Choosing N-representability conditions beyond P, Q and G: 10 electrons in 8 orbitals of formyl cyanide with its C2–C3 bond stretched to 2.35 Å

Formyl cyanide (C₂HNO, SMILES O=CC#N, with its heavy atoms numbered from the left), with its C2–C3 bond stretched from 1.45 to 2.35 Å. It lies in the xy plane. Bond lengths in Å: O–C2 1.20; C3–N 1.15. We keep 10 electrons in 8 atom-centred combinations of RHF/6-31G orbitals, and freeze the other 18. They are 1 = p(O), 2 = sp(C2), 3 = sp(N), 4 = sp(C3→C2), 5 = p(C3), 6 = p(N), 7 = pz(C3), 8 = pz(N).

H = Σ h_pq E_pq + ½ Σ (pq|rs)(E_pq E_rs − δ_qr E_ps), where E_pq = a_p†a_q + b_p†b_q, and a and b annihilate up and down electrons. Our bounds are for this finite model, defined by these rounded integrals, with h_pq = h_qp, (pq|rs) = (qp|rs) = (rs|pq) and all others zero. Repulsion integrals under 2 were replaced by their mean field. All energies are in millihartree.
h11 = −2571, h22 = −2682, h33 = −3904, h44 = −3527, h55 = −3463, h66 = −3853, h77 = −3460, h88 = −3852, h12 = 133, h13 = 2, h14 = 13, h15 = −1, h16 = 1, h23 = −7, h24 = −83, h26 = 1, h34 = 43, h36 = 2, h45 = 13, h46 = −2, h56 = −124, h78 = −123
(11|11) = 826, (11|22) = 357, (11|33) = 114, (11|44) = 193, (11|55) = 165, (11|66) = 121, (11|77) = 164, (11|88) = 121, (22|22) = 683, (22|33) = 152, (22|44) = 324, (22|55) = 255, (22|66) = 166, (22|77) = 255, (22|88) = 167, (33|33) = 769, (33|44) = 264, (33|55) = 317, (33|66) = 667, (33|77) = 317, (33|88) = 666, (44|44) = 660, (44|55) = 563, (44|66) = 302, (44|77) = 563, (44|88) = 302, (55|55) = 630, (55|66) = 372, (55|77) = 564, (55|88) = 362, (66|66) = 752, (66|77) = 362, (66|88) = 674, (77|77) = 629, (77|88) = 371, (88|88) = 751
(12|12) = 4, (24|24) = 7, (35|35) = 3, (36|36) = 96, (37|37) = 3, (38|38) = 96, (45|45) = 84, (46|46) = 3, (47|47) = 84, (48|48) = 3, (56|56) = 6, (57|57) = 33, (68|68) = 39, (78|78) = 6
(11|12) = 4, (11|13) = −2, (11|14) = −8, (11|15) = −3, (11|23) = −3, (11|24) = −13, (11|34) = 2, (11|36) = −2, (11|45) = −7, (11|56) = −2, (11|78) = −2, (22|12) = 5, (22|23) = −5, (22|24) = −19, (22|34) = 5, (22|45) = −2, (22|56) = −5, (22|78) = −4, (33|12) = 2, (33|13) = −2, (33|14) = −2, (33|24) = −3, (33|34) = −3, (33|56) = −21, (33|78) = −21, (44|12) = 6, (44|14) = −10, (44|23) = −2, (44|24) = −3, (44|34) = 5, (44|56) = −16, (44|78) = −16, (55|12) = 4, (55|14) = −9, (55|23) = −3, (55|24) = −6, (55|34) = −2, (55|56) = −9, (55|78) = −8, (66|12) = 2, (66|13) = −2, (66|14) = −2, (66|24) = −4, (66|34) = −6, (66|56) = −15, (66|78) = −14, (77|12) = 5, (77|14) = −9, (77|23) = −3, (77|24) = −6, (77|34) = −2, (77|56) = −8, (77|78) = −9, (88|12) = 2, (88|13) = −2, (88|14) = −2, (88|24) = −4, (88|34) = −6, (88|56) = −14, (88|78) = −15
(26|36) = 4, (26|45) = 2, (27|47) = 2, (28|38) = 4, (28|47) = 2, (35|36) = −10, (35|45) = −8, (35|46) = 2, (36|45) = 9, (36|46) = −8, (37|38) = −10, (37|47) = −8, (37|48) = 2, (38|47) = 9, (38|48) = −8, (45|46) = −9, (47|48) = −9, (56|78) = 4, (57|68) = 5

How cheaply can we bound the energy E of the lowest singlet to within 2? The variational 2-RDM (two-electron reduced density matrix) lower bound, or bootstrap, is a semidefinite program. Its unknowns are the one- and two-body moments (expectation values), and it minimizes ⟨H⟩ under conditions that the true state meets. The moments that it finds, the minimizer, need not be those of any state. They can be taken real, and averaged over spin rotations and the changes of orbitals' signs that leave H unchanged. We start with the sum rules ⟨N⟩ = 10, ⟨E_pq N⟩ = 10⟨E_pq⟩ and ⟨S²⟩ = 0, and with ⟨O†O⟩ ≥ 0 for every O that removes two electrons (the P condition), adds two (Q) or moves one (G). At each step we try further conditions, going on to larger ones, up to a limit, if none gains much. We shortlist them by their results, and from that list keep the cheapest that meets the target, or else the cheapest that gains at least half as much as the best.

For orbital 1, say, α1 = a1†a1, β1 = b1†b1, α1′ = 1 − α1, n1 = E11, m1 = 2 − n1, q1 = n1 − 1, S1 is its spin, and z1 and s1 project on zero and single occupation. A configuration lists the number of electrons in each orbital. The upper bound comes from a trial state, here the lowest singlet eigenvector, at −20370.28. Its main configurations, with their weights rounded down, are 21211111 17.5%, 20221111 9.0%, 11221111 6.8%, 12211111 4.8%, 21210211 4.8%, 21211102 4.7%. Numbers are computed in floating point unless they are called proved. Proved bounds are rounded outwards. Unproved energies and gains can be off by 1 in their last digit, as we round them so that they add up. Working uses the printed numbers, an expectation value given without working uses the unrounded moments, and a 0 may be a small number rounded.

Step 1. P, Q and G give −20385.31, which leaves a gap of 15.03. We show a few of the moments, rounded, in units of 10⁻⁴. We mostly pick ones that differ a lot from the trial state's, or that a test below depends on.
moment | meaning | trial state | minimizer
s2 | sp(C2) singly occupied | 6085 | 6207
m1q2 | holes in p(O) times excess electrons in sp(C2) | 1343 | 1384
S2·S7 | spin correlation of sp(C2) and pz(C3) | −270 | −391
S4·S5 | spin correlation of sp(C3→C2) and p(C3) | 328 | 480
S4·S7 | spin correlation of sp(C3→C2) and pz(C3) | 326 | 472
E74² | a pair from sp(C3→C2) to pz(C3) | −197 | −523
E75E86 | electrons from p(C3) to pz(C3) and from p(N) to pz(N) | 183 | 27
Against the trial state, the minimizer changes the terms of H that move no electrons by −20.3. Among the others, it saves most on moving a pair from sp(C3→C2) to pz(C3) (−2.7), then a pair from sp(C3→C2) to p(C3) (−2.7), then a pair from sp(N) to p(N) (−1.8).

Erdahl's T1 condition is ⟨O†O + OO†⟩ ≥ 0 for any sum O of products of three annihilators. The three-body terms cancel. T2 is like T1, but for products of a creator followed by two annihilators. The negative eigenvalues of the whole T1 matrix, over spin orbitals, add up to −2935 in those units, with most weight on products of the orbitals 456 (6%), 478 (6%), 224 (4%) and 778 (4%). Those of T2 add up to −18661, led by 4†24 (2%), 7†78 (1%), 5†56 (1%) and 2†78 (1%).

To find the numbered tests, we scan thousands of simple inequalities at the minimizer, and pick a few that it breaks, favouring short ones with a large estimated gain. For contrast, we sometimes add one that it meets.

(1) This tests the amplitude for moving two electrons from sp(C2) and sp(C3→C2) to pz(N) with the T2 operators u = b2†a7a8, v = b2†a5a6 and w = b8†a4a7, writing (u,v) for ⟨u†v + vu†⟩.
(u,u) = ⟨β2′α7α8 + β2α7′α8′⟩ = ⟨β2 − β2α7 − β2α8 + α7α8⟩ = 4716 − 2358 − 2410 + 52 = 0
(v,v) = ⟨β2′α5α6 + β2α5′α6′⟩ = ⟨β2 − β2α5 − β2α6 + α5α6⟩ = 4716 − 2355 − 2415 + 54 = 0
(w,w) = ⟨α4α7β8′ + α4′α7′β8⟩ = ⟨β8 + α4α7 − α4β8 − α7β8⟩ = 5363 + 3347 − 3987 − 3124 = 1599
(u,v) = ⟨a7†a8†a6a5⟩ = −19
(u,w) = ⟨a8†b8†b2a4⟩ = −173
(v,w) = 0
For O = 9u + 6v + w, (O,O) = 81(0) + 36(0) + 1599 + 108(−19) + 18(−173) + 12(0) = −3567, which is impossible. The trial state gives 3674.

(2) X = α2 + β2 + β4 − α1′ − β1′ − 1 takes integer values, so X(X − 1) ≥ 0.
⟨½X(X − 1)⟩ = ⟨1 + 2 α1′ + 2 β1′ − α2 − β2 − β4 + α1′β1′ − α1′α2 − β1′α2 − α1′β2 − β1′β2 − α1′β4 − β1′β4 + α2β2 + α2β4 + β2β4⟩ = 10000 + 2(1563) + 2(1563) − 4716 − 4716 − 7031 + 61 − 1563 − 693 − 693 − 1563 − 982 − 1553 + 1613 + 3791 + 1768 = −25, which is impossible. The trial state gives 34. Mixing in 25/59 ≈ 42% of the trial state would repair it, so alone it can close at most that much of the gap.

Braces limit O to some orbitals. Three sets in braces give the orbitals for each of O's three factors. Doublet or quartet limits O to that spin. We can ask that a few orbitals have a positive reduced density matrix, with only the electron numbers and spins that the other orbitals can complete. Its higher moments are new unknowns, shared with any other condition on those orbitals.
A condition's cost is its number of Lagrange multipliers: one for an equation or inequality, and r(r + 1)/2 for each spin block with r rows, which makes 6304 for P, Q and G. Its least eigenvalue is that of its matrix at the current minimizer, in the moments' units, with a row for each distinct product of operators. Its gain is the rise in the bound when we add it and solve again. A density matrix has a row for each allowed state. Higher moments are chosen to make the least eigenvalue as large as possible, even where kept conditions share them.
To search for good orbitals for a type of condition, we estimate the gains of many choices, solve with up to three of the most promising, and list the best. Other candidates may just take the orbitals of a numbered test. In all we solve with 13 conditions, and list 9.
condition | cost | least eigenvalue | gain
(2) alone | 1 | – | 0.14
(1) with any coefficients | 6 | −30 | 0.20
quartet T2 on {2,3,4} | 45 | −26 | 0.21
T1 on {4}{6,8}{5,6,7,8} | 93 | −64 | 0.84
density matrix of {1,2,4} | 105 | −3.6 | 0.80
density matrices of {4,5,6} and {4,7,8} | 210 | −6.3 | 2.07
T2 on {2,8}†{5,7}{4,6,8} | 378 | −30 | 0.22
quartet T1 on {1,3,4,5,6,7,8} | 630 | −19 | 0.10
T2 on {5,6,7,8}†{4}{5,6,7,8} | 664 | −82 | 0.99
We keep the density matrices of {4,5,6} and {4,7,8}, and the gap falls to 12.96.

Step 2. The unit is now 10⁻³.
moment | meaning | trial state | minimizer
z3 | sp(N) empty | 3 | 10
S2·S3 | spin correlation of sp(C2) and sp(N) | −14 | −19
S5·S8 | spin correlation of p(C3) and pz(N) | −34 | −54
S6·S7 | spin correlation of p(N) and pz(C3) | −34 | −54
E83² | a pair from sp(N) to pz(N) | −31 | −52

The negative eigenvalues of T1 add up to −202, led by 556 (4%), 778 (3%), 224 (3%) and 456 (3%). Those of T2 add up to −1511, led by 4†24 (2%), 6†56 (1%), 5†56 (1%) and 6†58 (1%).

(3) This tests the amplitude for moving an electron from p(O) to sp(C2) with the T2 operators u = b3†a2a3, v = b3†a1a3 and w = b4†a3a4.
(u,u) = ⟨α2α3β3′ + α2′α3′β3⟩ = ⟨α3′ − α2α3′ + α2β3′ − α3′β3′⟩ = 25 − 23 + 10 − 10 = 2
(v,v) = ⟨α1α3β3′ + α1′α3′β3⟩ = ⟨β3′ + α1′α3′ − α1′β3′ − α3′β3′⟩ = 25 + 0 − 4 − 10 = 11
(w,w) = ⟨α3α4β4′ + α3′α4′β4⟩ = ⟨α4 − α3′α4 + α3′β4 − α4β4⟩ = 702 − 18 + 17 − 438 = 263
(u,v) = ⟨−a2†a1α3′ + a2†a1β3′⟩ = −(−1) + (−7) = −6
(u,w) = ⟨a2†b4†b3a4⟩ = −20
(v,w) = ⟨a4†b3†b4a1⟩ = −10
For O = 10u + 5v + w, (O,O) = 100(2) + 25(11) + 263 + 100(−6) + 20(−20) + 10(−10) = −362, which is impossible. The trial state gives 59.

The Brillouin conditions are ⟨[H, E_pq]⟩ = 0, which holds in any eigenstate.
We solve with 17 conditions, and list 11.
condition | cost | least eigenvalue | gain
(3) alone | 1 | – | 0.20
Brillouin conditions | 28 | – | 0.01
T1 on {1,2,4} | 37 | −3.9 | 0.72
quartet T2 on {1,2,3,4} | 300 | −6.2 | 0.78
density matrices of {1,2,3}, {1,3,4} and {2,3,4} | 315 | −0.68 | 1.28
density matrices of {1,2,3}, {1,3,4}, {2,3,4} and {2,3,6} | 420 | −0.68 | 1.31
T2 on {5,6,7,8}†{5,7}{6,8} | 664 | −3.3 | 0.41
T1 on {4,6,7,8}{5,6,7,8}{5,6,7,8} | 721 | −1.8 | 0.14
T1 on {1,2,4,5,6} | 875 | −5.8 | 1.11
density matrix of {1,2,3,4} | 902 | −0.21 | 2.37
T2 on {5,6,7,8}†{5,8}{5,6,7,8} | 1386 | −5.1 | 0.88
We keep the density matrices of {1,2,3}, {1,3,4} and {2,3,4}, and the gap falls to 11.68.

Step 3. The unit is now 10⁻⁴.
moment | meaning | trial state | minimizer
S5·S7 | spin correlation of p(C3) and pz(C3) | 311 | 510
S5·S8 | spin correlation of p(C3) and pz(N) | −343 | −582
S6·S7 | spin correlation of p(N) and pz(C3) | −344 | −579
E63² | a pair from sp(N) to p(N) | −310 | −454
E83² | a pair from sp(N) to pz(N) | −314 | −465

The negative eigenvalues of T1 add up to −2138, led by 478 (4%), 456 (4%), 556 (4%) and 467 (4%). Those of T2 add up to −15710, led by 4†24 (1%), 7†78 (1%), 8†78 (1%) and 6†56 (1%).

(4) W = 8 S5·S6 + 3 S6·S7 vanishes unless p(N) has an unpaired electron. If only orbital 5 has one too, W ≥ −6, and if only 7 has, W ≥ −9/4. If both have, W is 11/4 in the quartet and −25/4 or ¾ in the doublets. So W ≥ −(25/4) s6.
⟨(25/4) s6 + 8 S5·S6 + 3 S6·S7⟩ = (25/4)(6204) + 8(−4549) + 3(−579) = 646, so it holds. The trial state gives 1174.

We solve with 19 conditions, and list 12.
condition | cost | least eigenvalue | gain
density matrices of {2,4,7}, {3,4,8}, {3,5,6} and {3,7,8} | 420 | −2.9 | 0.41
T2 on {5,6,7,8}†{6}{5,6,7,8} | 484 | −42 | 0.26
T1 on {3,5,6,7,8} | 875 | −34 | 0.63
quartet T1 | 1596 | −13 | 0.12
T1 on {3,6,8}{4,5,7}{3,4,5,6,7,8} | 1656 | −39 | 1.09
density matrices of {3,4,7,8} and {5,6,7,8} | 1804 | −1.9 | 2.30
T1 on {3,4,5,7}{5,6,7,8}{3,4,6,7,8} | 2421 | −59 | 1.80
T1 on {3,4,5,6,7,8} | 2695 | −61 | 1.85
quartet T2 on {3,4,5,6,7,8} | 4095 | −53 | 1.81
T1 on {2,3,4,5,7}{2,3,5,6,7,8}{3,4,5,6,7,8} | 6735 | −71 | 2.94
T1 on {2,3,4,5,6,7,8} | 6958 | −72 | 2.98
T2 on {2,4,5,6,7,8}†{4,6,7}{4,5,6,7,8} | 9486 | −61 | 1.65
We keep the density matrices of {3,4,7,8} and {5,6,7,8}, and the gap falls to 9.38.

Step 4.
moment | meaning | trial state | minimizer
S5·S8 | spin correlation of p(C3) and pz(N) | −343 | −513
S6·S7 | spin correlation of p(N) and pz(C3) | −344 | −513
S6·S8 | spin correlation of p(N) and pz(N) | 311 | 438
E54² | a pair from sp(C3→C2) to p(C3) | −193 | −366
E74² | a pair from sp(C3→C2) to pz(C3) | −197 | −335
Against the trial state, the minimizer changes the terms of H that move no electrons by −12.3. Among the others, it saves most on moving a pair from sp(C3→C2) to p(C3) (−1.5), then a pair from sp(C3→C2) to pz(C3) (−1.2), then a pair from sp(N) to p(N) (−0.9).

The negative eigenvalues of T1 add up to −1845, led by 467 (4%), 357 (4%), 478 (3%) and 456 (3%). Those of T2 add up to −11897, led by 4†24 (2%), 5†56 (2%), 6†56 (1%) and 2†24 (1%).

T2′ extends T2 by letting each of its two squares add its own single annihilators, on any of the same orbitals, to O.
We solve with 8 conditions, and list 7.
condition | cost | least eigenvalue | gain
Brillouin conditions | 28 | – | 0.01
density matrices of {1,2,4}, {1,2,5}, {2,4,5} and {2,4,7} | 420 | −1.7 | 0.84
T1 on {5,6,7}{5,6,8}{2,3,4,5,6} | 1849 | −75 | 0.75
T1 on {2,3,4,5,6,7,8} | 6958 | −77 | 1.72
T1 on {1,2,3,4,6,7,8} | 6958 | −63 | 1.00
all of T1 | 15792 | −87 | 3.53
T2′ on {2,3,4,5,6,7,8}†{2,4,5,7}{4,6,7,8} | 26341 | −145 | 3.03
We keep all of T1, and the gap falls to 5.85.

Step 5.
moment | meaning | trial state | minimizer
S5·S8 | spin correlation of p(C3) and pz(N) | −343 | −439
S6·S7 | spin correlation of p(N) and pz(C3) | −344 | −441
S6·S8 | spin correlation of p(N) and pz(N) | 311 | 386
E54² | a pair from sp(C3→C2) to p(C3) | −193 | −273
E74² | a pair from sp(C3→C2) to pz(C3) | −197 | −265

The whole T1 matrix has hardly any negative part. The negative eigenvalues of T2 add up to −2842, led by 4†24 (3%), 7†78 (2%), 5†56 (2%) and 6†56 (2%).

We solve with 7 conditions, and list 6.
condition | cost | least eigenvalue | gain
density matrices of {1,2,4}, {1,2,5}, {1,2,6} and {1,2,8} | 420 | −0.21 | 0.02
T1 on {1,2,3,4,5,6,7} | 6958 | 0.55 | 0.00
quartet T2 | 25200 | −29 | 1.40
T2′ on {2,3,4,5,6,7,8}†{2,4,5,7}{4,6,7,8} | 26341 | −46 | 1.30
T2′ on {3,4,5,6,7,8} | 30201 | −37 | 2.91
T2 on {1,2,3,4,6,7,8}†{2,4,5,6}{1,2,3,4,5,7,8} | 66220 | −31 | 1.32
We keep T2′ on {3,4,5,6,7,8}, and the gap falls to 2.94.

In one more step we solve with 2 conditions, but the one that we would keep narrows the gap by only 9%. We stop without it.

These five additions cost 48322, and fall short of the target. Leaving out each addition in turn would lose 0.00, 0.09, 0.01, 1.54 and 2.91. For comparison, P, Q and G would leave 6.79 with all of T1 at a cost of 15792, or 1.38 with all of T2′ at a cost of 164856.

For the conditions that we kept, the Lagrange multipliers write H as a constant plus terms with nonnegative expectation values (a sum-of-squares certificate, too long to print). Rounding them and the trial state, checking in exact arithmetic and rounding the result outwards proves −20373.23 ≤ E ≤ −20370.28.
Evaluating the certificate in the trial state shows where the remaining gap is, rounded so as to add up: 0.20 in Q, 1.04 in G, 0.05 in the density matrices of {1,2,3}, {1,3,4} and {2,3,4}, 0.01 in the density matrices of {3,4,7,8} and {5,6,7,8}, 0.51 in all of T1 and 1.13 in T2′ on {3,4,5,6,7,8}. The other conditions have under 0.01 each.